An electron and a repulsive charge in a hard sphere with a trigonal field

In atomic units and without spin, H = ½p² + 1/r + 30(x³ − 3xy²) in the continuum ball r < 1, with ψ = 0 at its wall. Enclose E, the lowest level with L_z ≡ 1 mod 3 and odd parity in z. Levels are counted within that sector.

Bounds are rounded outwards (lower ones and floors down, upper ones up). Gaps come from the printed numbers.

Split off U = 30(x³ − 3xy²), which is at least −30 in the ball. The rest separates, and local energies bound its first levels:
level | orbital (m) | at least | with U = −30
1 | 3d (1) | 18.23 | −11.77
2 | 4f (−2) | 25.92 | −4.08
3 | 5g (1) | 34.91 | 4.91
4 | 4d (1) | 43.38 | 13.38
5 | 6h (−2) | 45.15 | 15.15
6 | 6h (4) | 45.15 | 15.15
7 | 5f (−2) | 56.11 | 26.11
8 | 7i (−5) | 56.60 | 26.60
9 | 7i (1) | 56.60 | 26.60
10 | 8k (−2) | 69.26 | 39.26

Try f = r²(1 − r)Y(2, 1), where Y(ℓ, m) are normalized spherical harmonics with Condon–Shortley signs.
  (x³ − 3xy²)Y(2, 1) = r³[−(2√7/21)Y(3, −2) − (4√231/231)Y(5, 4) + (2√77/231)Y(5, −2)], and ⟨r³⟩ = 21/55.
With ⟨½p²⟩ = 18 and ⟨1/r⟩ = 3/2, E ≤ 18 + 1.5 ≤ 19.50, and the variance is 149.2. Temple's bound E ≥ ⟨H⟩ − variance/(ρ − ⟨H⟩) needs a floor ρ under level 2 but above ⟨H⟩, and −4.08 is too low.

To raise it, replace U by sU − 30(1 − s), so that every level rises with s. A floor ρ for one level then stays valid at larger s. There, each negative root of (H − ρ)v = μ(H − ρ)²v in a basis gives a floor ρ + 1/μ for one of the levels below (Lehmann). With 225 polynomials, and each s chosen beforehand from their Ritz values:
s | floor used | new floors, from level 1 | seconds, given the matrices
0.35 | 39.26 for level 10 | −1.41, 6.40, 15.26, 23.59, 25.54, 25.95, 36.01, 36.96, 37.73 | 0.01
0.65 | 36.01 for level 7 | 7.23, 15.35, 23.88, 32.09, 34.27, 35.45 | 0.01
0.7 | 34.27 for level 5 | 8.65, 16.84, 25.30, 33.50 | 0.01
0.95 | 33.50 for level 4 | 15.66, 24.26, 32.31 | 0.01
1 | 32.31 for level 3 | 17.04, 25.74 | 0.01
With ρ = 25.74 as the floor for level 2, the single function f gives E ≥ 19.500 − 149.2/6.24 ≥ −5. Four orthogonal functions, each normalized, do better:
function | row of H | row of H² | coefficient
r²(1 − r)Y(2, 1) | 19.500, 6.152, −3.112, −3.392 | 529.42, 816.45, −177.99, −275.63 | 30
r²(1 − r)(r − 7/10)Y(2, 1) | 6.152, 50.024, −1.930, −2.762 | 816.45, 4172.33, −226.56, −402.05 | −7
r³(1 − r)Y(3, −2) | −3.112, −1.930, 28.875, 0 | −177.99, −226.56, 1244.83, 27.26 | 1
r⁵(1 − r)Y(5, 4) | −3.392, −2.762, 0, 53.750 | −275.63, −402.05, 27.26, 4670.97 | 1
That mixture has ⟨H⟩ ≈ 17175.409/951 ≈ 18.060, ⟨H²⟩ ≈ 325566.83/951 ≈ 342.34 and variance 16.2, so 15.9 ≤ E ≤ 18.1.

Lehmann's lower bound is Temple's for the best mixture. Here it and Ritz's upper bound use polynomials in r, x, y and z that vanish at the wall, and Δ ≈ 8.69 is the distance to level 2.
degree | functions | Lehmann from 25.74 | Ritz | gap/Δ | seconds, given the matrices
3 | 1 | −5 | 20 | 2.9 | 0.003
4 | 3 | 15.8 | 17.7 | 0.22 | 0.003
5 | 6 | 16.1 | 17.5 | 0.16 | 0.003
6 | 11 | 16.54 | 17.18 | 0.074 | 0.003
7 | 18 | 17.010 | 17.066 | 0.0064 | 0.003
9 | 39 | 17.029 | 17.052 | 0.0026 | 0.003
11 | 72 | 17.04893 | 17.04939 | 5.3e-5 | 0.005
13 | 120 | 17.049309 | 17.049348 | 4.5e-6 | 0.009
16 | 225 | 17.04934653 | 17.04934678 | 2.9e-8 | 0.02
The first floor, −4.08, is below E itself.

The best function has ⟨x³ − 3xy²⟩ ≈ −0.0798 (f has 0), and its largest weights are 0.8916 on Y(2, 1), 0.0914 on Y(3, −2), 0.0110 on Y(5, 4), 0.0033 on Y(4, 1) and 0.0015 on Y(5, −2) (uncertified).

Scaling the applied field:
factor | steps in s | level 2's floor before | after | lower | upper
0.1 | 1 | 22.92 | 25.92 | 18.2231 | 18.2232
0.3 | 1 | 16.92 | 25.46 | 18.1291 | 18.1292
0.7 | 4 | 4.92 | 25.84 | 17.6566 | 17.6567
1 | 5 | −4.08 | 25.74 | 17.0493 | 17.0494
1.3 | 5 | −13.08 | 21.75 | 16.2188 | 16.2189